How strongly is ⁷⁹Br⁻–⁴He bound?

Let ρ = r/(4.2 Å) > 0 be the scaled separation in ⁷⁹Br⁻–⁴He, and u = 1/ρ. At rotational quantum number J, in cm⁻¹,

H = −B d²/dρ² + BJ(J + 1)u² + V, B = 0.2509, V = −37.6u⁴ + 5.5u⁶ − 161.1u⁸ + 255.7u¹⁰ − 111.1u¹² + 16.3u¹⁴.

B belongs to the reduced mass 3.809 daltons. V was fitted to counterpoise-corrected CCSD(T) energies in a diffuse triple-zeta basis from 3.6 to 7.8 Å (rms error 0.09% of the depth), so its coefficients are not the true long-range constants. The rounded numbers define H, whose continuum starts at 0.

Bound the lowest energy E at J = 0, and find the highest J at which H has a negative eigenvalue. All claims are about this model, not about experiment.

Bounds, including the tabulated min U and any figure marked "at least" or "at most", are rounded outwards (lower ones down, upper ones up). The percentages below come from the printed numbers.

V is lowest at u = 0.9742 (r = 4.311 Å), so E ≥ −32.87. The harmonic quantum there is 26.51. For any W(u), H = B(−d/dρ + W)(d/dρ + W) + U at J = 0, with U = V − 0.2509(W² + u² dW/du), so E ≥ min U. The wall 16.3u¹⁴ keeps U bounded below only if W has degree at most 7, with a top coefficient of at most 8.07 in size. With a constant and one power, the bounds and their slack (the distance to the best upper bound below, −21.18169) are:

W | min U | slack/zero-point energy (11.7)
10.9 − 12u | −30.2 | 77%
10.4 − 12u² | −27.6 | 55%
10 − 13u³ | −25.1 | 33%
9.5 − 13u⁴ | −22.7 | 13%
6.2 − 8.28u⁵ | −25.0 | 33%
4 − 4.7u⁶ | −27.7 | 56%
2 − 2.6u⁷ | −29.5 | 71%

The best of these has U ≈ −22.644 + 24.372u⁴ + 13.047u⁵ + 5.500u⁶ − 203.502u⁸ + 255.700u¹⁰ − 111.100u¹² + 16.300u¹⁴, with minima −22.64 at u = 0 and −22.68 at u = 0.96. Each row below adds the power for which the search found the highest bound (the time is for its last solution alone):

added | W | min U | slack | time
u | 8.617 + 2.24u − 14.37u⁴ | −22.04 | 7.3% | 200 ms
u⁷ | 1.7504 + 13.8881u − 21.1077u⁴ + 1.358u⁷ | −21.229 | 0.40% | 500 ms
u⁵ | 9.18801 − 0.73423u + 8.63511u⁴ − 26.68735u⁵ + 5.4781u⁷ | −21.1841 | 0.021% | 200 ms
u² | 9.18372 + 0.2131u − 2.36452u² + 12.9643u⁴ − 30.0955u⁵ + 5.97928u⁷ | −21.1837 | 0.017% | 200 ms
u³ | −9.050343 + 126.434348u − 358.220037u² + 517.97404u³ − 386.062766u⁴ + 107.29343u⁵ − 2.489539u⁷ | −21.18194 | 0.0021% | 200 ms

From above, ρ^52 exp(−47.2ρ) has ⟨uⁿ⟩ = 94.4ⁿ(104 − n)!/104!. Its kinetic energy is 5.427 and ⟨V⟩ = −27.057 + 3.563 − 97.824 + 151.716 − 67.197 + 10.494, so E ≤ −20.87. With the same exponential, Ritz's method gives −21.167 with ρ^51 to ρ^54, −21.18150 with ρ^49 to ρ^58 and −21.18169 with ρ^42 to ρ^71. The dissociation energy of ⁷⁹Br⁻–⁴He thus lies in [21.18169, 21.18194] cm⁻¹, at least 64.4% of the well's depth. The harmonic level, min V plus half the quantum or −19.615, is too high by at least 1.5.

Rotation unbinds the pair once 0.2509J(J + 1) + U/u² ≥ 0 everywhere. With W = 0, V/u² ≥ −36.63, which rules out J ≥ 12. With W = 8.180483u + 17.46964u² − 77.401876u³ + 148.657246u⁴ − 162.74954u⁵ + 67.635464u⁶ − 7.996687u⁷,

U/u² ≈ −18.843 − 80.479u + 261.821u² − 80.900u³ − 1928.573u⁴ + 6821.132u⁵ − 12573.008u⁶ + 14837.578u⁷ − 11745.934u⁸ + 6120.157u⁹ − 1911.927u¹⁰ + 271.403u¹¹ + 0.256u¹² ≥ −27.317,

and 0.2509·10·11 = 27.599 rules out J ≥ 10. At J = 9, 60 powers of ρ give an energy of at most −3.40. So the last bound rotational level of ⁷⁹Br⁻–⁴He has J = 9.

Gaps and ratios use the printed bounds unless stated. Intermediate decimals and uncertified values are each rounded from full precision, but the harmonic level uses the printed min V and quantum. The final lower bound is that of the W with 7 adjustable terms.